The ground-state spin of Fe₁₅ as a triangle between two hexagons

All 15 sites are Fe³⁺ (s = 5/2). H = Σ J Sᵢ·Sⱼ over 24 bonds (model values, cm⁻¹):
J = 40 on 1–3, 1–5, 3–5, 7–9, 7–11, 9–11
J = 20 on 1–2, 2–13, 3–4, 4–14, 5–6, 6–15, 7–8, 8–13, 9–10, 10–14, 11–12, 12–15
J = 10 on 1–6, 2–3, 4–5, 7–12, 8–9, 10–11
Without diagonalizing, which total spin from 1/2 to 75/2 has the least energy E(S)? M is the total Sᶻ.

Bounds are rounded outwards (lower ones down, upper ones up). Differences and the percentage come from the printed bounds.

Lieb–Mattis fails on the loop 1–2–3–1, with its 3 antiferromagnetic bonds. A best collinear state turns 2, 3, 6, 8, 9, 12, 14 down and frustrates 1–5, 2–3, 4–5, 7–11, 8–9, 10–11, for an energy −3375 + 2×750 = −1875 and |M| = 5/2. A matrix-product state certifies E(1/2) ≤ −2516.1. Any sector with a lower bound above that is out.

Split H − 90M into solvable pieces, whose minima add up to a lower bound. S(A) sums the spins on the sites A, and a ⊗ b → c gives the sizes of two spins and of their sum. M′ is a piece's own M:
  10 S₁·S₂ − 20M′ is least at 5/2 ⊗ 5/2 → 1: 10×(−7.75) − 20×1 = −97.5; likewise S₃·S₄, S₅·S₆, S₇·S₈, S₉·S₁₀ and S₁₁·S₁₂
  20 S₂·S₁₃ − 45M′ is least at 5/2 ⊗ 5/2 → 2: 20×(−5.75) − 45×2 = −205; likewise S₄·S₁₄, S₆·S₁₅, S₈·S₁₃, S₁₀·S₁₄ and S₁₂·S₁₅
  5 S(1,2,3)² − 25M′ is least at spin 3/2: 5×3.75 − 25×(3/2) = −18.75; likewise S(1,5,6)², S(3,4,5)², S(7,8,9)², S(7,11,12)² and S(9,10,11)²
  15 S(1,3,5)² − 20M′ is least at spin 1/2: 15×0.75 − 20×(1/2) = 1.25; likewise S(7,9,11)²
Bonds in several pieces get their full J: 2×10 = 20 on 1–2; 30 + 10 = 40 on 1–3 (and bonds equivalent by symmetry). The pieces' fields total 2×25 + 2×20 = 90 on 1, 3, 5, 7, 9, 11; 45 + 25 + 20 = 90 on 2, 4, 6, 8, 10, 12; 2×45 = 90 on 13, 14, 15. Subtract the squares' s(s+1) terms, 1575. The sum is −6×97.5 − 6×205 − 6×18.75 + 2×1.25 − 1575 = −3500, so at M = S, E(S) ≥ −3500 + 90S. That reaches −2516.1 at S ≈ 10.93, and excludes S ≥ 23/2.

A moment bound minimizes ⟨H⟩ requiring only ⟨O†O⟩ ≥ 0 for spin polynomials O of a given degree (at degree 3, scalars and vectors on connected sites), and that S² acts as S(S+1) in the moments used. Optimality adds two facts about a sector's lowest state: ⟨[H, Sᵢ·Sⱼ×Sₖ]⟩ = 0, and ⟨[O, [H, O]]⟩ ≥ 0 for O = Σ c Sᵢ·Sⱼ. Certified bounds on E(S) (costs are for S = 1/2), with a dash where one wasn't run:
S | multiplets | degree 1 (19 moments, <0.1 s) ≥ | degree 2 (962, 3 s) ≥ | + optimality (962, 5 s) ≥ | + degree 3 (3244, 24 s) ≥ | trial ≤
1/2 | 6.1×10⁸ | −3007.1 | −2546.4 | −2541.0 | −2525.4 | −2516.1
3/2 | 1.2×10⁹ | −2997.8 | −2538.2 | −2532.7 | −2516.9 | −2503.7
5/2 | 1.7×10⁹ | −2982.4 | −2523.8 | −2517.9 | −2501.6 | –
7/2 | 2.1×10⁹ | −2960.5 | −2502.8 | – | – | –
9/2 | 2.3×10⁹ | −2932.3 | −2474.7 | – | – | –
11/2 | 2.5×10⁹ | −2897.4 | −2439.2 | – | – | –
13/2 | 2.5×10⁹ | −2855.8 | −2396.1 | – | – | –
15/2 | 2.5×10⁹ | −2807.5 | −2345.3 | – | – | –
17/2 | 2.3×10⁹ | −2752.3 | −2286.9 | – | – | –
19/2 | 2.1×10⁹ | −2690.1 | −2221.0 | – | – | –
21/2 | 1.8×10⁹ | −2621.1 | −2147.6 | – | – | –
The spins not listed are already excluded.

Degree 1 removes none; degree 2 removes S = 7/2 to 21/2; optimality removes none; degree 3 removes S = 5/2. E(1/2) is enclosed to 9.3 cm⁻¹ (0.37% of 2516.1). The bounds don't decide between S = 1/2 and 3/2. The trial energy for S = 3/2 is 12.4 cm⁻¹ above that for 1/2, and E(3/2) is enclosed to 13.2. The collinear 5/2 is ruled out.

Uncertified, symmetrized ⟨Sᵢ·Sⱼ⟩ at S = 1/2 in the last relaxation (trial state in brackets), for one bond of each symmetry class: −6.12 (−6.08) on 1–2, −3.85 (−3.84) on 1–3, 0.19 (0.17) on 1–6, −7.32 (−7.29) on 2–13.